Lowest level of a quantum-well structure with 150 meV barriers

In this cross-section the outer rectangles reach to infinity. The inner columns are 8 and 8 nm wide, and the inner rows, from the top, 4 and 8 nm high.

  1    2    3    4
 [5]  [6]   7    8
  9  [10] [11]  12
 13  [14]  15   16

Brackets mark the well material, with V = 0 and effective mass m = 0.067. Elsewhere V = 150 meV and m = 0.084. Bound the lowest level E of −∇·c∇ + V in the plane, where c = (38.1/m) meV·nm², and its binding energy below the continuum of the quantum wells. Where is the coarse lower bound's slack?

Bounds, including those on the binding energy, are rounded outwards (lower ones down, upper ones up). Gaps and binding energies come from the printed bounds.

In meV and nm, c = 568.7 in the well and 453.6 outside. Motion along any one column or row costs at least that line's one-dimensional lowest level ε.

line | well widths | ε ≥
column 1, 5, 9, 13 | 4 nm | 75.2
column 2, 6, 10, 14 | unbounded | 0
column 3, 7, 11, 15 | 8 nm | 36.1
column 4, 8, 12, 16 | no well | 150
row 1, 2, 3, 4 | no well | 150
row 5, 6, 7, 8 | unbounded | 0
row 9, 10, 11, 12 | 16 nm | 13.4
row 13, 14, 15, 16 | 8 nm | 36.1

The outermost lines put the continuum's edge between 36.1231 and 36.1232. With ε as the potential along the other axis, and the smaller c throughout, the adiabatic bound is E ≥ 21.2 by columns and 23.6 by rows. Hard walls around an 8 nm strip give E ≤ 568.7×π²/64 ≤ 87.8, too high to show binding.

Hersch's method gives each shared border its own number p, and adds p∫ψ² over that border to the energy on one side and −p∫ψ² on the other, which changes nothing in total. Each rectangle then separates into intervals with these Robin coefficients at their ends (c∂ψ/∂n + pψ = 0), and E is at least the lowest rectangle's level. The table gives each interval's two coefficients and its ground state, with rounded constants and coordinates measured within the rectangle, and adds up the exact levels, each rounded down.

rectangle | x ends: ground state | y ends: ground state | level ≥
1 | (open, −65): exp(0.143x) | (−220, open): exp(−0.485y) | 150 − 9.4 − 106.8 = 33.8
2 | (65, 135): cos(0.200x − 0.62) | (−245, open): exp(−0.540y) | 150 + 18.1 − 132.4 = 35.7
3 | (−135, 105): cosh(0.298(8−x) + 1.0) | (−185, open): exp(−0.408y) | 150 − 40.4 − 75.5 = 34.1
4 | (−105, open): exp(−0.231x) | (−205, open): exp(−0.452y) | 150 − 24.4 − 92.7 = 32.9
5 | (open, −115): exp(0.202x) | (65, 220): cos(0.311y − 0.35) | −23.3 + 55.1 = 31.8
6 | (115, 115): cos(0.199x − 0.79) | (−70, 245): sin(0.130(4−y) + 0.29) | 22.4 + 9.5 = 31.9
7 | (−115, 130): sinh(0.253(8−x) + 1.4) | (−200, 185): cosh(0.442(4−y) + 1.6) | 150 − 29.1 − 88.7 = 32.2
8 | (−130, open): exp(−0.287x) | (−190, 205): sinh(0.418(4−y) + 1.6) | 150 − 37.3 − 79.2 = 33.5
9 | (open, −220): exp(0.485x) | (15, −65): cosh(0.159y + 0.21) | 150 − 106.8 − 11.5 = 31.7
10 | (220, 45): sin(0.189x + 0.45) | (35, 70): cos(0.141y − 0.41) | 20.3 + 11.3 = 31.6
11 | (−45, 255): sin(0.0729(8−x) + 0.16) | (135, 200): sin(0.226(8−y) + 0.57) | 3.0 + 29.0 = 32.0
12 | (−255, open): exp(−0.562x) | (210, 190): sin(0.260y + 0.51) | 150 − 143.4 + 30.5 = 37.1
13 | (open, −230): exp(0.507x) | (open, −15): exp(0.0331y) | 150 − 116.7 − 0.5 = 32.8
14 | (230, 185): sin(0.244x + 0.54) | (open, −35): exp(0.0615y) | 33.9 − 2.2 = 31.7
15 | (−185, 95): cosh(0.408(8−x) + 0.57) | (open, −135): exp(0.298y) | 150 − 75.6 − 40.2 = 34.2
16 | (−95, open): exp(−0.209x) | (open, −210): exp(0.463y) | 150 − 19.9 − 97.3 = 32.8

Hence E ≥ 31.6, set by rectangle 10. Subdividing tightens this. Each row below uses the optimal p on its grid for the lower bound, and Rayleigh–Ritz with piecewise biquadratic functions for the upper one. Those end in exponential tails.

parts per inner side | per open side | numbers p | lower | upper | gap/binding | time
1 | 1 | 24 | 31.92 | 35.49 | 116% | 5 ms
2 | 2 | 112 | 32.70 | 33.39 | 22% | 20 ms
4 | 4 | 480 | 32.94 | 33.06 | 3.9% | 40 ms
8 | 8 | 1984 | 33.014 | 33.041 | 0.88% | 0.2 s
16 | 17 | 8580 | 33.0332 | 33.0399 | 0.22% | 1.2 s

It binds by 3.0832 to 3.0900 meV (the table divides by the first), where the adiabatic bound allows 12.6 and the certificate 4.6.

With undivided rectangles, the best p makes all 16 levels equal, and their Lagrange multipliers act as probabilities. On the best trial state the 16 inequalities have a total slack of 33.0399 − 31.92 ≈ 1.1. The shares, uncertified, are:

rectangle | multiplier | trial probability | slack
10 | 35.2% | 38.0% | 12.9%
14 | 32.8% | 31.4% | 13.2%
11 | 17.9% | 16.2% | 10.3%
6 | 6.1% | 6.2% | 6.2%
15 | 2.4% | 2.7% | 41.1%
9 | 1.2% | 1.4% | 6.9%
13 | 1.5% | 1.4% | 0.7%
7 | 0.9% | 1.1% | 5.1%
5 | 1.2% | 0.8% | 2.4%
the other seven together | 0.8% | 0.8% | 1.2%